Four electrons on a sphere

Four electrons move on a continuous sphere of radius R = 2 bohr. In units of R and ħ²/mR², and with angular momenta l, H = Σ½lᵢ² + ΣV over six pairs, with V = 2/r along the chord r. E is the lowest level of symmetry ⁵S°.

Bounds are rounded outwards (lower ones down, upper ones up); a tiny safety margin can shift even round values. Gaps come from the printed numbers.

Shells l = 0, 1, 2, 3, … have energies 0, 1, 3, 6, … This symmetry first occurs in the configuration sp³, and has 1, 1, 1, 1, 1, 1, 1, … multiplets at kinetic energies 3, 7, 10, 11, 12, 13, 15, … So r ≤ 2 gives E ≥ 3 + 6 × 1 = 9.

In Legendre polynomials 1/r = ΣPₖ and r = 4/3 − (4/5)P₁ − (4/21)P₂ − … By exchange symmetry and angular momentum J, that state and the first of some other symmetries have these numbers of pairs.
pair | J | ⟨1/r⟩ = ⟨P₀⟩ + ⟨P₁⟩ + … | ⟨r⟩ | ⁵S° | ³S° | ³P° | ¹P°
sp, antisymmetric | 1 | 1 − 1/3 = 2/3 | 8/5 | 3 | 1 | 5/2 | 3/2
sp, symmetric | 1 | 1 + 1/3 = 4/3 | 16/15 | 0 | 2 | 1/2 | 3/2
p², antisymmetric | 1 | 1 + 0 − 1/5 = 4/5 | 48/35 | 3 | 3 | 3/2 | 3/2
p², symmetric | 0 | 1 + 0 + 2/5 = 7/5 | 44/35 | 0 | 0 | 2/3 | 2/3
p², symmetric | 2 | 1 + 0 + 1/25 = 26/25 | 232/175 | 0 | 0 | 5/6 | 5/6
For ⁵S°, first order is 3 + 2 × (2.0000 + 2.4000), so E ≤ 11.801. Bazley's V ≥ Π(ΠV⁻¹Π)⁻¹Π, with Π projecting on this configuration, puts 1/⟨r⟩ for ⟨1/r⟩, giving 3 + 2 × (1.8750 + 2.1875) ≈ 11.125, but the untouched levels start at 7, so only that much is proved.

Projecting V + c on all products under a kinetic cut leaves the others above cut − 6c. For example 1/(V + 3.8) ≈ 0.182 − 0.0425P₁ − 0.0268P₂ − 0.0185P₃ − … Against Rayleigh–Ritz there, relative to the Coulomb shift 8.61:
cut | multiplets | c | lower | upper | gap | time
12 | 4 | 0 | 11.537 | 11.636 | 1.1% | 40 ms
18 | 10 | 1 | 11.583 | 11.618 | 0.41% | 0.10 s
25 | 21 | 2.2 | 11.599 | 11.613 | 0.16% | 0.35 s
35 | 44 | 3.8 | 11.6049 | 11.6111 | 0.072% | 2.6 s
At the last cut c = 0 would give 11.6005. Altogether 11.6049 ≤ E ≤ 11.6111. In the trial state's main configurations, the projected (and trial) state has weight 0.970 (0.969) in sp³, 0.026 (0.027) in spd², 0.002 (0.002) in p²df and 0.001 (0.001) in spf², and its pairs average P₁ ≈ −0.205 (−0.205), P₂ ≈ −0.115 (−0.115) and P₃ ≈ 0.021 (0.021).

The same method encloses those other symmetries' lowest levels.
symmetry | first in | first order | lowest level | against E
³S° | sp³ | 3 + 2 × (0.6667 + 2.6667 + 2.4000) ≈ 14.467 | [13.11, 13.26] | 1.4989 to 1.6551 above
³P° | sp³ | 3 + 2 × (1.6667 + 0.6667 + 1.2000 + 0.9333 + 0.8667) ≈ 13.667 | [12.49, 12.63] | 0.8789 to 1.0251 above
¹P° | sp³ | 3 + 2 × (1.0000 + 2.0000 + 1.2000 + 0.9333 + 0.8667) ≈ 15.000 | [13.33, 13.53] | 1.7189 to 1.9251 above